The hyperfine ground state of a manganese ion with 31 nuclei

A spin 5/2, S₁, has H = Σ A S₁·I (model values, MHz) with 1 × ⁵⁵Mn (I = 5/2, A = 20), 6 × ¹H (I = 1/2, A = 15), 12 × ¹⁹F (I = 1/2, A = 12), 2 × ¹⁴N (I = 1, A = 6), 6 × ¹H (I = 1/2, A = 5) and 4 × ¹⁴N (I = 1, A = 1). Bound the lowest energy E₀.

Bounds are rounded outwards (lower ones down, upper ones up), term by term in the sums for δ. Errors come from the printed bounds.

E₀ is at least the sum of the minima of H's parts, and for spins a ≤ b a dot product lies between −a(b+1) and ab. Nucleus by nucleus, E₀ ≥ −20×(5/2)×(5/2 + 1) − 6×15×(1/2)×(5/2 + 1) − 12×12×(1/2)×(5/2 + 1) − 2×6×1×(5/2 + 1) − 6×5×(1/2)×(5/2 + 1) − 4×1×1×(5/2 + 1) = −693.

Call the groups' total spins S₂ to S₇. A star of bonds has no sign problem, so by Perron–Frobenius the ground state has each at its largest size, K = 5/2 for S₂, 6×1/2 = 3 for S₃, 12×1/2 = 6 for S₄, 2×1 = 2 for S₅, 6×1/2 = 3 for S₆ and 4×1 = 4 for S₇. Lieb–Mattis gives its total spin, S = |5/2 + 3 + 6 + 2 + 3 + 4 − 5/2| = 18. The collinear state gives E₀ ≤ −(5/2)×(20×5/2 + 15×3 + 12×6 + 6×2 + 5×3 + 1×4) = −495, and group by group E₀ ≥ −20×(5/2)×(5/2 + 1) − 15×(5/2)×(3 + 1) − 12×(5/2)×(6 + 1) − 6×2×(5/2 + 1) − 5×(5/2)×(3 + 1) − 1×(5/2)×(4 + 1) = −639.5.

Slice the couplings into nested layers, each with one coupling to a sum of spins S(…):
  5 S₁·S₂ ≥ −5×(5/2)×(5/2 + 1) = −43.75
  3 S₁·S(2,3) ≥ −3×(5/2)×(11/2 + 1) = −48.75
  6 S₁·S(2,3,4) ≥ −6×(5/2)×(23/2 + 1) = −187.5
  S₁·S(2,3,4,5) ≥ −1×(5/2)×(27/2 + 1) = −36.25
  4 S₁·S(2…6) ≥ −4×(5/2)×(33/2 + 1) = −175
  S₁·S(2…7) ≥ −1×(5/2)×(41/2 + 1) = −53.75
So E₀ ≥ −545.

Split S₁ into 5 spins 1/2, and minimize each alone. For spin 1/2 and A > 0 the ground state has every group up and the central spin down, mixed with single flip-flops. Its energy is −ΣAK/2 − δ, where the secular equation reads δ = Σ A²K/(2ΣAK + 2δ − A). Here 2ΣAK = 396 and A²K = 20²×5/2 = 1000, 15²×3 = 675, 12²×6 = 864, 6²×2 = 72, 5²×3 = 75, 1²×4 = 4. The right side falls with δ, so upper and lower bounds alternate, starting from half the largest A:
  δ ≤ 10 gives δ ≥ 1000/396 + 675/401 + 864/404 + 72/410 + 75/411 + 4/415 ≥ 2.525 + 1.683 + 2.138 + 0.175 + 0.182 + 0.009 = 6.712
  δ ≥ 6.712 gives δ ≤ 1000/389.424 + 675/394.424 + 864/397.424 + 72/403.424 + 75/404.424 + 4/408.424 ≤ 2.568 + 1.712 + 2.175 + 0.179 + 0.186 + 0.01 = 6.83
  δ ≤ 6.83 gives δ ≥ 1000/389.66 + 675/394.66 + 864/397.66 + 72/403.66 + 75/404.66 + 4/408.66 ≥ 2.5663 + 1.7103 + 2.1727 + 0.1783 + 0.1853 + 0.0097 = 6.8226
  δ ≥ 6.8226 gives δ ≤ 1000/389.6452 + 675/394.6452 + 864/397.6452 + 72/403.6452 + 75/404.6452 + 4/408.6452 ≤ 2.5665 + 1.7104 + 2.1728 + 0.1784 + 0.1854 + 0.0098 = 6.8233
So E₀ ≥ −5×(396/4 + 6.8233) = −529.1165.

From above, couple spins of sizes a and b to c (a ⊗ b → c), step by step. In a coupled state Sᵢ acts as gᵢS(X) (projection theorem), with g = 1 at first. Joining X to Y adds the energy G times the product S(X)·S(Y), where G = Σ A gᵢgⱼ over the bonds between them:
  Align S(2,3,4,5) to 27/2: g = 4/27 for spin 2, 5/27 for spin 5/2, 2/9 for spin 3 and 4/9 for spin 6.
  Align S(6,7) to 7: g = 3/7 for spin 3 and 4/7 for spin 4.
  S₁ with S(2,3,4,5), 5/2 ⊗ 27/2 → 11: product (132 − 8.75 − 195.75)/2 = −36.25, G = 20×(5/27) + 15×(2/9) + 12×(4/9) + 6×(4/27) = 358/27, energy −25955/54; g scales by (8.75 − 36.25)/132 = −5/24 and 29/24.
  S(1…5) with S(6,7), 11 ⊗ 7 → 18: product (342 − 132 − 56)/2 = 77, G = 5×(−5/24)×(3/7) + 1×(−5/24)×(4/7) = −95/168, energy −1045/24.
So E₀ ≤ −25955/54 − 1045/24 < −524.18, with S = 18.

Diagonalizing 461 states certifies −528.47 ≤ E₀ ≤ −528.46 MHz. Measured from the upper end, and relative to the 33.46 that it gains below the collinear state, the errors are 492% for nuclei, 332% for groups, 49% for layers, 2.0% for δ and 13% for the coupled state. At total Sᶻ = 18, ⟨Sᶻ⟩ ≈ −2.314 for S₁, 2.436 for S₂, 2.953 for S₃, 5.937 for S₄, 1.994 for S₅, 2.994 for S₆ and 4.000 for S₇.